Frustrating spins 1/2 on an 11-site fragment of the triangular lattice

All 11 sites have spin s = 1/2. H = Σ J Sᵢ·Sⱼ over 16 bonds:
J = 3 on 1–2, 5–6, 6–8, 10–11
J = 2 on 1–3, 3–5, 4–5, 7–8, 8–9, 9–11
J = x on 2–3, 3–4, 4–6, 6–7, 7–9, 9–10
As x rises from 0, bound the first point x* at which the ground state's total spin changes.

Bounds are rounded outwards (lower ones down, upper ones up), and the intercepts and slopes of the states' lines are rounded up. Percentages come from the printed bounds.

Write H = A + xB. For x ≤ 0, Lieb–Mattis applies to the sublattices {1,5,8,11} and {2,3,4,6,7,9,10}, of spins 4×1/2 = 2 and 7×1/2 = 7/2, so S = 3/2. Let E be the lowest energy with S = 3/2, and F that of the other 5 sectors. Certified diagonalization (<0.1 s) gives, at x = 0:
S | multiplets | energy ≥ | slope ⟨B⟩ ≤
1/2 | 132 | −10.252 | 1.138
3/2 | 165 | −10.679 | 1.276
5/2 | 110 | −7.561 | 1.160
7/2 | 44 | −3.811 | 1.243
9/2 | 10 | 0.311 | 1.249
The one sector left out has energy ≥ 5.999.

Split B into solvable pieces, with S(…) summing spins:
  S₃·S(2,4) ≥ −(1/2)×(1 + 1) = −1; likewise S₉·S(7,10)
  S₆·S(4,7) ≥ −(1/2)×(1 + 1) = −1
So B ≥ −2×1 − 1 = −3. By Weyl, F ≥ −10.252 − 3x while E's state at x = 0 gives E ≤ −10.678 + 1.276x, so x* ≥ 0.426/4.276 ≥ 0.0996.

E and F are concave, so they lie above their chords and below their states' lines ⟨A⟩ + x⟨B⟩. The spin holds while one of E's lines is under F's chords, and has changed once one of F's lines is under E's chords. A coarse scan first finds the spin changed at x = 1, so start there.
x = 1: E ≥ −9.453 with line −10.601 + 1.15x, and F ≥ −9.842 (S = 1/2) with line −9.302 − 0.539x.
  −10.678 + 1.276x minus F's chord is −0.426 at 0 and 0.44 at 1, so x* ≥ 1×0.426/0.866 ≥ 0.49.
  −9.302 − 0.539x minus E's chord is 1.377 at 0 and −0.388 at 1, so x* ≤ 1×1.377/1.765 ≤ 0.79.
x = 0.6: E ≥ −9.928 with line −10.659 + 1.22x, and F ≥ −9.738 (S = 1/2) with line −9.772 + 0.059x.
  [0, 0.6] is safe: at worst, at 0.6, −9.927 < −9.738.
  −10.659 + 1.22x minus F's chord is −0.189 at 0.6 and 0.403 at 1, so x* ≥ 0.6 + 0.4×0.189/0.592 ≥ 0.727.
  −9.772 + 0.059x minus E's chord is 0.1914 at 0.6 and −0.26 at 1, so x* ≤ 0.6 + 0.4×0.1914/0.4514 ≤ 0.770.
x = 0.8: E ≥ −9.687 with line −10.638 + 1.191x, and F ≥ −9.756 (S = 1/2) with line −9.495 − 0.324x.
  −10.638 + 1.191x minus F's chord is −0.1854 at 0.6 and 0.0708 at 0.8, so x* ≥ 0.6 + 0.2×0.1854/0.2562 ≥ 0.744.
  −9.495 − 0.324x minus E's chord is 0.2386 at 0.6 and −0.0672 at 0.8, so x* ≤ 0.6 + 0.2×0.2386/0.3058 ≤ 0.757.
x = 0.75: E ≥ −9.7466 with line −10.6453 + 1.1984x, and F ≥ −9.7409 (S = 1/2) with line −9.5327 − 0.2774x.
  [0.6, 0.75] is safe: at worst, at 0.75, −9.746 < −9.741.
  −10.6453 + 1.1984x minus F's chord is −0.0056 at 0.75 and 0.06942 at 0.8, so x* ≥ 0.75 + 0.05×0.0056/0.07502 ≥ 0.7537.
  −9.5327 − 0.2774x minus E's chord is 0.00585 at 0.75 and −0.06762 at 0.8, so x* ≤ 0.75 + 0.05×0.00585/0.07347 ≤ 0.7540.

So 0.7537 ≤ x* ≤ 0.7540. The width is 0.040% of the lower end, and Weyl's bound reached 13% of that end. To first order in x, S = 1/2 would cross at (−10.252 + 10.679)/(1.276 − 1.138) ≈ 3.09. Classical spins start to cant near 0.702. Further diagonalization finds a ground state with S = 1/2 at x = 0.756, 1, 2, 3, 4, 6, 10 and 20.